Bottom of the lowest band, from local energies, in a hexagonal lattice with space group P31c

A particle in the infinite continuum has H = −∇² + V, where

V = 0.8 C₁ − 0.6 C₂
C₁ = [sin x − sin y − sin(x − y)] sin z
C₂ = sin(2x − y + 2z) − sin(x − 2y − 2z) − sin(x + y − 2z)

The coordinates are the phases bᵢ·r of the cell's reciprocal basis, so ∇² = ∂x² + ∂x∂y + ∂y² + 0.5∂z², with energies in units of ħ²b₁²/2m. Reciprocal vectors G = (h, j, l) have integer entries, and |G|² = h² + hj + j² + 0.5l². Bound the least energy E₀, which is measured from V's mean.

Bounds are rounded outwards (lower ones down, upper ones up). Percentages come from the printed numbers.

Term by term V ≥ −(0.8×3 + 0.6×3) = −4.2, and subdividing the cell proves V ≥ v = −3.4. To improve on E₀ ≥ −3.4, write H = (∇ + ∇S)†·(∇ + ∇S) + ε, with S real and periodic. Here ε = V + ∇²S − |∇S|² is the local energy of exp(−S). The first term is nonnegative and annihilates exp(−S), so min ε ≤ E₀ ≤ max ε (Barta).

Build S from C₁ and C₂. Each symmetrized wave C below has −∇²C = tC, so its coefficient in ∇Cᵢ·∇Cⱼ is that in CᵢCⱼ times (tᵢ + tⱼ − t)/2.

wave | t | size at most
C₁ | 1.5 | 3
C₂ | 5 | 3
C₃ = cos x + cos y + cos(x − y) | 1 | 3
C₄ = [sin x − sin y − sin(x − y)] cos z | 1.5 | 3
C₅ = cos 2z | 2 | 1
C₆ = cos(2x − y) + cos(x − 2y) + cos(x + y) | 3 | 3
C₇ = [cos x + cos y + cos(x − y)] cos 2z | 3 | 3
C₈ = cos 2x + cos 2y + cos(2x − 2y) | 4 | 3
C₉ = [sin 2x − sin 2y − sin(2x − 2y)] cos z | 4.5 | 3
C₁₀ = cos(2x − y + 2z) + cos(x − 2y − 2z) + cos(x + y − 2z) | 5 | 3
C₁₁ = cos(2x − y − 2z) + cos(x − 2y + 2z) + cos(x + y + 2z) | 5 | 3
C₁₂ = [sin x − sin y − sin(x − y)] cos 3z | 5.5 | 3
C₁₃ = [cos 2x + cos 2y + cos(2x − 2y)] cos 2z | 6 | 3
C₁₄ = sin(3x − 2y + z) − sin(3x − y + z) + sin(2x − 3y − z) − sin(2x + y − z) − sin(x − 3y − z) + sin(x + 2y − z) | 7.5 | 6
C₁₅ = [sin 2x − sin 2y − sin(2x − 2y)] cos 3z | 8.5 | 3
C₁₆ = cos 3x + cos 3y + cos(3x − 3y) | 9 | 3
C₁₇ = cos(2x − y − 4z) + cos(x − 2y + 4z) + cos(x + y + 4z) | 11 | 3
C₁₈ = sin(3x − 2y + 3z) − sin(3x − y + 3z) + sin(2x − 3y − 3z) − sin(2x + y − 3z) − sin(x − 3y − 3z) + sin(x + 2y − 3z) | 11.5 | 6
C₁₉ = cos(4x − 2y + 4z) + cos(2x − 4y − 4z) + cos(2x + 2y − 4z) | 20 | 3

C₁² = 3/4 − (1/2) C₃ − (3/4) C₅ + (1/2) C₆ + (1/2) C₇ − (1/4) C₈ − (1/4) C₁₀ − (1/4) C₁₁ + (1/4) C₁₃, so |∇C₁|² = 9/8 − (1/2) C₃ − (3/8) C₅ + (1/8) C₈ + (1/4) C₁₀ + (1/4) C₁₁ − (3/8) C₁₃
C₁C₂ = (1/2) C₄ − (1/2) C₉ − (1/2) C₁₂ − (1/4) C₁₄ + (1/2) C₁₅ + (1/4) C₁₈, so ∇C₁·∇C₂ = (5/4) C₄ − (1/2) C₉ − (1/4) C₁₂ + (1/8) C₁₄ − (1/2) C₁₅ − (5/8) C₁₈
C₂² = 3/2 + C₁₆ − C₁₇ − (1/2) C₁₉, so |∇C₂|² = 15/2 + (1/2) C₁₆ + (1/2) C₁₇ + (5/2) C₁₉

For S = s₁C₁ + s₂C₂, ε has mean −1.125 s₁² − 7.5 s₂², and its terms include C₁ times 0.8 − 1.5 s₁ and C₂ times −0.6 − 5 s₂.

The coefficients 8/15 and −0.12 would make ∇²S cancel V. Tuned for a term-by-term estimate, S = 0.13 C₁ − 0.12 C₂ gives
ε = −0.1270125 + 0.605 C₁ + 0.00845 C₃ + 0.039 C₄ + 0.0063375 C₅ − 0.0021125 C₈ − 0.0156 C₉ − 0.004225 C₁₀ − 0.004225 C₁₁ − 0.0078 C₁₂ + 0.0063375 C₁₃ + 0.0039 C₁₄ − 0.0156 C₁₅ − 0.0072 C₁₆ − 0.0072 C₁₇ − 0.0195 C₁₈ − 0.036 C₁₉.
The waves add up to at most 2.4230 in size, so E₀ ≥ −2.551.

Tuned for the true minimum, S = 0.29 C₁ − 0.11 C₂ gives
ε = −0.1853625 + 0.365 C₁ − 0.05 C₂ + 0.04205 C₃ + 0.07975 C₄ + 0.0315375 C₅ − 0.0105125 C₈ − 0.0319 C₉ − 0.021025 C₁₀ − 0.021025 C₁₁ − 0.01595 C₁₂ + 0.0315375 C₁₃ + 0.007975 C₁₄ − 0.0319 C₁₅ − 0.00605 C₁₆ − 0.00605 C₁₇ − 0.039875 C₁₈ − 0.03025 C₁₉.
Subdivision proves −1.175 ≤ ε ≤ 0.97 everywhere.

Since min ε is concave in S, it can be maximized numerically, and then proved by subdivision. The listed waves join S in order of their terms' sizes in the last ε above. The shortfall is measured from the upper end of −0.498 ≤ E₀ ≤ −0.497, which Ritz's method and a Schur complement give in 408 fully symmetric functions (the ground state is positive, so it has that symmetry).

waves in S | rounded coefficients of C₁, C₂ | E₀ ≥ | relative shortfall | time
C₁ and C₂ | 0.29, −0.11 | −1.168 | 135% | 71 ms
+ C₄, C₁₈ | 0.39, −0.10 | −0.850 | 71% | 0.2 s
+ C₃, C₉, C₁₅ | 0.41, −0.10 | −0.789 | 59% | 1.5 s
+ C₁₀, C₁₁, C₁₂, C₁₃, C₁₉ | 0.41, −0.11 | −0.695 | 40% | 0.8 s
+ C₅, C₆, C₇, C₈, C₁₄, C₁₆, C₁₇ | 0.45, −0.10 | −0.658 | 32% | 0.9 s
+ 19 more from the previous row's ε | 0.45, −0.10 | −0.617 | 24% | 1.8 s

Add one wave to C₁ and C₂ and optimize again, for six of the 17 others. C₃ with a rounded coefficient of 0.19 gives E₀ ≥ −1.019 (removing 22% of the shortfall), C₄ with 0.13 gives −0.936 (35%), C₉ with −0.024 gives −1.041 (19%), C₁₃ with 0.037 gives −1.060 (16%), C₁₅ with −0.016 gives −1.073 (14%) and C₁₈ with −0.0073 gives −0.986 (27%).

Second-order perturbation theory gives −0.8²×(3/4)/1.5 − 0.6²×(3/2)/5 ≈ −0.4280, which is provably too high, by about 14% of |E₀|.